Coupled CH₃ and CD₃ tops in 3-methyl-1,2-butadiene

In 3-methyl-1,2-butadiene (SMILES C=C=C(C)C), top 1 is a CH₃ on C and top 2 a CD₃ on C. Let φᵢ be top i's angle from the potential's minimum, right-handed about the bond that points out to it. With pᵢ = −i∂/∂φᵢ, yᵢ = 1 − cos 3φᵢ and sᵢ = sin 3φᵢ, the model on the torus is, in cm⁻¹,

H = 5.41p₁² + 2.8p₂² − 0.05p₁p₂ + 351y₁ + 351y₂ + 41y₁y₂ − 38s₁s₂.

The potential was fitted to MP2/def2-TZVP energies of relaxed structures (rms error 6 cm⁻¹), and the kinetic terms come from the moments of inertia; the rounded numbers define H. Each pᵢ is conserved modulo 3. Let E(σ₁,σ₂) be the lowest level with pᵢ ≡ σᵢ, and bound E(0,0), E(1,0), E(0,1), E(1,1) and E(1,−1) well enough to order them. All claims are about this model, not about experiment.

Bounds, including derived ones and the separated tops' levels, are rounded outwards (lower ones down, upper ones up), unless marked ≈. The percentage comes from the printed numbers.

First separate the tops, using −0.05p₁p₂ ≥ −0.025(p₁² + p₂²), 41y₁y₂ ≥ 0 and −38s₁s₂ ≥ −19(s₁² + s₂²). Then H ≥ h₁ + h₂, with h₁ = 5.385p₁² + 351y₁ − 19s₁² and h₂ = 2.775p₂² + 351y₂ − 19s₂². Plane waves with a bounded tail give their two lowest levels from below: h₁ has 84.946 and 249.946 for σ = 0, and 84.947 and 249.925 for σ = ±1; h₂ has 61.446 and 181.979 for σ = 0, and 61.446 and 181.979 for σ = ±1. The sum of the two tops' lowest levels bounds a sector's lowest level. The smaller sum with one top excited, β, bounds its next level.

sector | separable bound | β
(0,0) | 146.392 | 266.925
(1,0) | 146.393 | 266.926
(0,1) | 146.392 | 266.925
(1,1) | 146.393 | 266.926
(1,−1) | 146.393 | 266.926

Against the upper bound E(0,0) ≤ 154.536586 found below, this is 8.14 too low (5.3% of E(0,0), in 400 ms), whereas the product state closest to the last Ritz vector below gives E(0,0) ≤ 154.69, 0.15 higher. Switching on one coupling at a time (uncertified), −0.05p₁p₂ moves the level by −0.00075 and leaves a slack of 0.48; 41y₁y₂ moves the level by 0.51 and leaves a slack of 0.51; −38s₁s₂ moves the level by −0.17 and leaves a slack of 7.1.

In waves with pᵢ = σᵢ + 3kᵢ, the diagonal is the kinetic energy plus 743, and the elements for a step in (p₁, p₂) are −196 for ±(3, 0), −196 for ±(0, 3), 19.75 for ±(3, 3) and 0.75 for ±(3, −3). Keep |kᵢ| ≤ M. The Ritz vector's mean and variance, evaluated exactly, go into Temple's inequality with β. In the table it first beats the separable bound at M = 3, where it is 155.611 − 706.47/(266.925 − 155.611) ≈ 149.26 for E(0,0). Differences between sectors are taken before the levels' bounds are rounded.

M | E(0,0) | E(1,0) − E(0,0) | E(0,1) − E(0,0) | E(1,1) − E(1,−1) | time
1 | [−1122, 245] | [−1647, 1371] | [−1524, 1369] | [−1882, 1889] | 9 ms
2 | [109, 167] | [−62, 59] | [−60, 59] | [−65, 65] | 20 ms
3 | [149.2, 155.7] | [−7, 7] | [−8, 7] | [−9, 9] | 30 ms
4 | [154.16, 154.60] | [−0.47, 0.44] | [−0.6, 0.5] | [−0.7, 0.7] | 50 ms
5 | [154.521, 154.539] | [−0.018, 0.018] | [−0.027, 0.018] | [−0.029, 0.029] | 60 ms
6 | [154.53623, 154.53662] | [−0.00001, 0.00077] | [−0.0008, 0.0005] | [−0.0008, 0.0008] | 100 ms
7 | [154.536580, 154.536586] | [0.000379, 0.000390] | [−1.1×10⁻⁵, 0.7×10⁻⁵] | [−1.3×10⁻⁵, 1.3×10⁻⁵] | 100 ms
8 | [154.536585, 154.536586] | [0.00038462, 0.00038473] | [7.1×10⁻⁷, 8.9×10⁻⁷] | [−1.3×10⁻⁷, 1.3×10⁻⁷] | 200 ms
9 | [154.536585, 154.536586] | [0.00038467, 0.00038468] | [8.346×10⁻⁷, 8.358×10⁻⁷] | [−9×10⁻¹⁰, 9×10⁻¹⁰] | 300 ms
10 | [154.536585, 154.536586] | [0.00038467, 0.00038468] | [8.3545×10⁻⁷, 8.3546×10⁻⁷] | [−5.0×10⁻¹², 2.6×10⁻¹²] | 300 ms
11 | [154.536585, 154.536586] | [0.00038467, 0.00038468] | [8.3545×10⁻⁷, 8.3546×10⁻⁷] | [−1.257×10⁻¹², −1.232×10⁻¹²] | 600 ms
12 | [154.536585, 154.536586] | [0.00038467, 0.00038468] | [8.3545×10⁻⁷, 8.3546×10⁻⁷] | [−1.2444×10⁻¹², −1.2442×10⁻¹²] | 700 ms

The sign of E(1,0) − E(0,0) is fixed at M = 7, the sign of E(0,1) − E(0,0) is fixed at M = 8 and the sign of E(1,1) − E(1,−1) is fixed at M = 11. The last row's bounds also put E(1,0) − E(0,1) in [0.00038384, 0.00038385] and E(1,1) − E(1,0) in [8.3546×10⁻⁷, 8.3547×10⁻⁷], so the order in 3-methyl-1,2-butadiene is E(0,0) < E(0,1) < E(1,0) < E(1,1) < E(1,−1). The splitting E(1,0) − E(0,0) is 11.532 to 11.533 MHz. For independent tops the splittings would add; here the mean of E(1,±1) departs from that by an amount in [4.75×10⁻¹², 4.76×10⁻¹²]. Alone, and uncertified, −0.05p₁p₂ would make E(1,1) − E(1,−1) equal to −9.4×10⁻¹³, and −38s₁s₂ to 2.8×10⁻¹⁴.

Gaps and ratios use the printed bounds unless stated. Intermediate decimals and uncertified values are each rounded from full precision. The conclusions use the row M = 12.